Kerr modes with hopping on an open chain of four sites

The a are boson annihilation operators, with no limit on the numbers n = a†a. Enclose the lowest eigenvalue E₀ of
  (a) H = 6a₁†a₁ + 4a₂†a₂ + 4a₃†a₃ + 6a₄†a₄ + a₁†²a₁² + a₂†²a₂² + a₃†²a₃² + a₄†²a₄² − (4a₁ + 4a₂ + 4a₃ + 4a₄ + a₂†a₁ + 3a₃†a₂ + a₄†a₃ + h.c.)
  (b) H = −8a₁†a₁ + 2a₂†a₂ + 2a₃†a₃ − 8a₄†a₄ + a₁†²a₁² + 2a₂†²a₂² + 2a₃†²a₃² + a₄†²a₄² − (3a₁ + 8a₂ + 8a₃ + 3a₄ + 6a₂†a₁ + 6a₃†a₂ + 6a₄†a₃ + h.c.)
  (c) H = −4a₁†a₁ + 2a₂†a₂ − 4a₃†a₃ − 4a₄†a₄ + a₁†²a₁² + a₂†²a₂² + a₃†²a₃² + 2a₄†²a₄² − (3a₁ + 3a₂ + 2a₃ + 2a₄ + a₂†a₁ + 4a₃†a₂ + 4a₄†a₃ + h.c.)
  (d) H = 4a₁†a₁ − 8a₂†a₂ − 8a₃†a₃ + 4a₄†a₄ + a₁†²a₁² + a₂†²a₂² + a₃†²a₃² + a₄†²a₄² − (6a₁ + 6a₂ + 6a₃ + 6a₄ + 2a₂†a₁ + 6a₃†a₂ + 2a₄†a₃ + h.c.)

Bounds are rounded outwards (lower ones down, upper ones up). Percentages come from the rounded numbers as printed.

(a) With |A|² = A†A, put each term that changes the n's into a square:
  (1/2)|2a₁ − a₂|² = 2a₁†a₁ + (1/2)a₂†a₂ − (a₂†a₁ + h.c.)
  3|a₂ − a₃|² = 3a₂†a₂ + 3a₃†a₃ − (3a₃†a₂ + h.c.)
  (1/2)|a₃ − 2a₄|² = (1/2)a₃†a₃ + 2a₄†a₄ − (a₄†a₃ + h.c.)
  4|−1 + a₁|² = 4 + 4a₁†a₁ − (4a₁ + h.c.)
  (2/3)|−3 + 2a₂|² = 6 + (8/3)a₂†a₂ − (4a₂ + h.c.)
  (2/3)|−3 + 2a₃|² = 6 + (8/3)a₃†a₃ − (4a₃ + h.c.)
  4|−1 + a₄|² = 4 + 4a₄†a₄ − (4a₄ + h.c.)
Since a†²a² = n(n − 1), what is left is −20 and a function of each whole number n:
  n₁(n₁ − 1) ≥ 0, at n₁ = 0
  n₂(n₂ − 1) − (13/6)n₂ ≥ −7/3, at n₂ = 2
  n₃(n₃ − 1) − (13/6)n₃ ≥ −7/3, at n₃ = 2
  n₄(n₄ − 1) ≥ 0, at n₄ = 0
The squares are nonnegative, so adding all this gives E₀ ≥ −74/3 ≥ −24.6667.

For an upper bound, take coherent states with α = (0.8, 1.2, 1.2, 0.8), which replace each a and a† by its α. Then ⟨H⟩ = 6·0.64 + 4·1.44 + 4·1.44 + 6·0.64 + 0.4096 + 2.0736 + 2.0736 + 0.4096 − 8·0.8 − 8·1.2 − 8·1.2 − 8·0.8 − 2·0.96 − 6·1.44 − 2·0.96 = −20.3136.

Hence −24.6667 ≤ E₀ ≤ −20.3136, a gap of 21% of the trial energy's depth below the vacuum (at 0).

(b) Take
  (1/2)|3a₁ − 4a₂|² = (9/2)a₁†a₁ + 8a₂†a₂ − (6a₂†a₁ + h.c.)
  6|a₂ − a₃|² = 6a₂†a₂ + 6a₃†a₃ − (6a₃†a₂ + h.c.)
  (1/2)|4a₃ − 3a₄|² = 8a₃†a₃ + (9/2)a₄†a₄ − (6a₄†a₃ + h.c.)
  |−3 + a₁|² = 9 + a₁†a₁ − (3a₁ + h.c.)
  4|−2 + a₂|² = 16 + 4a₂†a₂ − (8a₂ + h.c.)
  4|−2 + a₃|² = 16 + 4a₃†a₃ − (8a₃ + h.c.)
  |−3 + a₄|² = 9 + a₄†a₄ − (3a₄ + h.c.)
What is left is −50 and
  n₁(n₁ − 1) − (27/2)n₁ ≥ −105/2, at n₁ = 7
  2n₂(n₂ − 1) − 16n₂ ≥ −40, at n₂ = 4
  2n₃(n₃ − 1) − 16n₃ ≥ −40, at n₃ = 4
  n₄(n₄ − 1) − (27/2)n₄ ≥ −105/2, at n₄ = 7
So E₀ ≥ −235.

For an upper bound, take coherent states with α = (2.5, 2, 2, 2.5). Then ⟨H⟩ = −8·6.25 + 2·4 + 2·4 − 8·6.25 + 39.0625 + 2·16 + 2·16 + 39.0625 − 6·2.5 − 16·2 − 16·2 − 6·2.5 − 12·5 − 12·4 − 12·5 = −203.875.

Hence −235 ≤ E₀ ≤ −203.875, a gap of 15% of the trial energy's depth below the vacuum (at 0).

(c) Take
  |a₁ − a₂|² = a₁†a₁ + a₂†a₂ − (a₂†a₁ + h.c.)
  (1/3)|4a₂ − 3a₃|² = (16/3)a₂†a₂ + 3a₃†a₃ − (4a₃†a₂ + h.c.)
  (2/3)|2a₃ − 3a₄|² = (8/3)a₃†a₃ + 6a₄†a₄ − (4a₄†a₃ + h.c.)
  (3/2)|−2 + a₁|² = 6 + (3/2)a₁†a₁ − (3a₁ + h.c.)
  (3/2)|−2 + a₂|² = 6 + (3/2)a₂†a₂ − (3a₂ + h.c.)
  (1/5)|−5 + 2a₃|² = 5 + (4/5)a₃†a₃ − (2a₃ + h.c.)
  |−2 + a₄|² = 4 + a₄†a₄ − (2a₄ + h.c.)
What is left is −21 and
  n₁(n₁ − 1) − (13/2)n₁ ≥ −14, at n₁ = 4
  n₂(n₂ − 1) − (35/6)n₂ ≥ −23/2, at n₂ = 3
  n₃(n₃ − 1) − (157/15)n₃ ≥ −164/5, at n₃ = 6
  2n₄(n₄ − 1) − 11n₄ ≥ −21, at n₄ = 3
So E₀ ≥ −1003/10 = −100.3.

For an upper bound, take coherent states with α = (1.8, 1.8, 2.4, 1.6). Then ⟨H⟩ = −4·3.24 + 2·3.24 − 4·5.76 − 4·2.56 + 10.4976 + 10.4976 + 33.1776 + 2·6.5536 − 6·1.8 − 6·1.8 − 4·2.4 − 4·1.6 − 2·3.24 − 8·4.32 − 8·3.84 = −81.84.

Hence −100.3 ≤ E₀ ≤ −81.84, a gap of 23% of the trial energy's depth below the vacuum (at 0).

(d) Take
  |2a₁ − a₂|² = 4a₁†a₁ + a₂†a₂ − (2a₂†a₁ + h.c.)
  6|a₂ − a₃|² = 6a₂†a₂ + 6a₃†a₃ − (6a₃†a₂ + h.c.)
  |a₃ − 2a₄|² = a₃†a₃ + 4a₄†a₄ − (2a₄†a₃ + h.c.)
  |−3 + 2a₁|² = 9 + 4a₁†a₁ − (6a₁ + h.c.)
  2|−3 + a₂|² = 18 + 2a₂†a₂ − (6a₂ + h.c.)
  2|−3 + a₃|² = 18 + 2a₃†a₃ − (6a₃ + h.c.)
  |−3 + 2a₄|² = 9 + 4a₄†a₄ − (6a₄ + h.c.)
What is left is −54 and
  n₁(n₁ − 1) − 4n₁ ≥ −6, at n₁ = 2
  n₂(n₂ − 1) − 17n₂ ≥ −81, at n₂ = 9
  n₃(n₃ − 1) − 17n₃ ≥ −81, at n₃ = 9
  n₄(n₄ − 1) − 4n₄ ≥ −6, at n₄ = 2
So E₀ ≥ −228.

For an upper bound, take coherent states with α = (1.5, 3, 3, 1.5). Then ⟨H⟩ = 4·2.25 − 8·9 − 8·9 + 4·2.25 + 5.0625 + 81 + 81 + 5.0625 − 12·1.5 − 12·3 − 12·3 − 12·1.5 − 4·4.5 − 12·9 − 4·4.5 = −205.875.

Hence −228 ≤ E₀ ≤ −205.875, a gap of 11% of the trial energy's depth below the vacuum (at 0).